Casimir inequalities for the spin-½ Heisenberg ladder with alternating rungs

Each cell n ∈ ℤ has spins aₙ, bₙ, cₙ and dₙ of length ½ (ħ = 1), and

H = Σₙ [4 (aₙ·cₙ + bₙ·dₙ + cₙ·aₙ₊₁ + dₙ·bₙ₊₁) + 2 aₙ·bₙ + cₙ·dₙ].

Bound the ground-state energy per cell, e, in exact rationals by adding angular momenta.

Bounds and percentage ranges are rounded outwards (lower ends down, upper ends up). The gap and percentages come from the printed bounds.

Averaged over n, let x = ⟨aₙ·cₙ + bₙ·dₙ + cₙ·aₙ₊₁ + dₙ·bₙ₊₁⟩/4, y = ⟨aₙ·bₙ⟩ and z = ⟨cₙ·dₙ⟩, so that e = 16x + 2y + z. A block here is two groups of spins, with one coupling inside each and one between them. The pairs in a group of total length A add up to [A(A + 1) − Σs(s + 1)]/2, and groups of lengths A ≥ B have a scalar product in [−B(A + 1), AB]. A block's lowest level, averaged over its images under the lattice's symmetries, is a linear inequality on the means, and a linear program combines these.

Single bonds give x ≥ −3/4, y ≥ −3/4 and z ≥ −3/4, so e ≥ −12 − 3/2 − 3/4 = −57/4 = −14.25.

Blocks of three spins:
- c₁·(a₁ + a₂) ≥ −½×(1 + 1), so x ≥ −1/2 (the last optimum had −3/4).
- a₁·(b₁ + c₁) ≥ −½×(1 + 1), so x + y ≥ −1 (was −3/2).
- d₁·(b₁ + c₁) ≥ −½×(1 + 1), so x + z ≥ −1 (was −3/2).
Then e = 13x + 2(x + y) + (x + z) ≥ −13/2 − 2 − 1 = −19/2 = −9.5. An optimal point is x = −1/2, y = −1/2, z = −1/2.

Blocks of four spins:
- a₂·(c₁ + b₂ + c₂) ≥ −½×(3/2 + 1), so 2x + y ≥ −5/4 (was −3/2).
- c₁·(a₁ + d₁ + a₂) ≥ −½×(3/2 + 1), so 2x + z ≥ −5/4 (was −3/2).
Then e = 10x + 2(2x + y) + (2x + z) ≥ −5 − 5/2 − 5/4 = −35/4 = −8.75. An optimal point is x = −1/2, y = −1/4, z = −1/4. Such blocks of five or six gain nothing in x, y and z alone.

All two-group blocks of up to six among seven consecutive spins (ordered a₁, b₁, c₁, d₁, a₂, …), with 10 unknowns, stay at −35/4.

From above, take products of blocks in which two groups at full length are coupled to their least total spin. The projection theorem gives the moments, and a bond between blocks has their product. Periods of 1 and 2 cells were searched.
- Single spins, repeated every cell: point a₁, d₁ up and b₁, c₁ down. Then x = −1/4, y = −1/4 and z = −1/4, so e ≤ −19/4 = −4.75.
- Pairs, repeated every cell: couple a₁ with c₁ to a singlet, so that ⟨a₁·c₁⟩ = −3/4; likewise b₁ with d₁. Then x = (−2×3/4 + 2×0)/4 = −3/8, y = 0 and z = 0, so e ≤ −6.
- Up to five spins: nothing lower was found.

Numerically, weighted clusters of 13 spins certify e ≥ −7.699 (0.7 s for the best cluster tried), and a matrix-product state of bond dimension 32 certifies e ≤ −7.498 (1 s). The gap between the rational bounds −35/4 and −6 is 2.75, about 37% of |e| ≈ 7.498. By the numerical bounds, the rational lower bound's own error is 38 to 46% of that gap.

The matrix-product state has x = −0.4247, y = −0.2400 and z = −0.2224 (uncertified). Its excess over −35/4 is the sum of each inequality's slack times its multiplier:

inequality | slack | multiplier | product
x ≥ −1/2 | 0.0753 | 10 | 0.7530
2x + y ≥ −5/4 | 0.1606 | 2 | 0.3212
2x + z ≥ −5/4 | 0.1782 | 1 | 0.1782

These products, from the rounded means, add up to 1.2524.

With coupling J on the z bonds, e = 16x + 2y + Jz. The inequalities above give:

J | optimal x, y, z | e ≥
0 to 6 | −1/2, −1/4, −1/4 | −17/2 − (1/4)J
6 to 16 | −1/4, −3/4, −3/4 | −11/2 − (3/4)J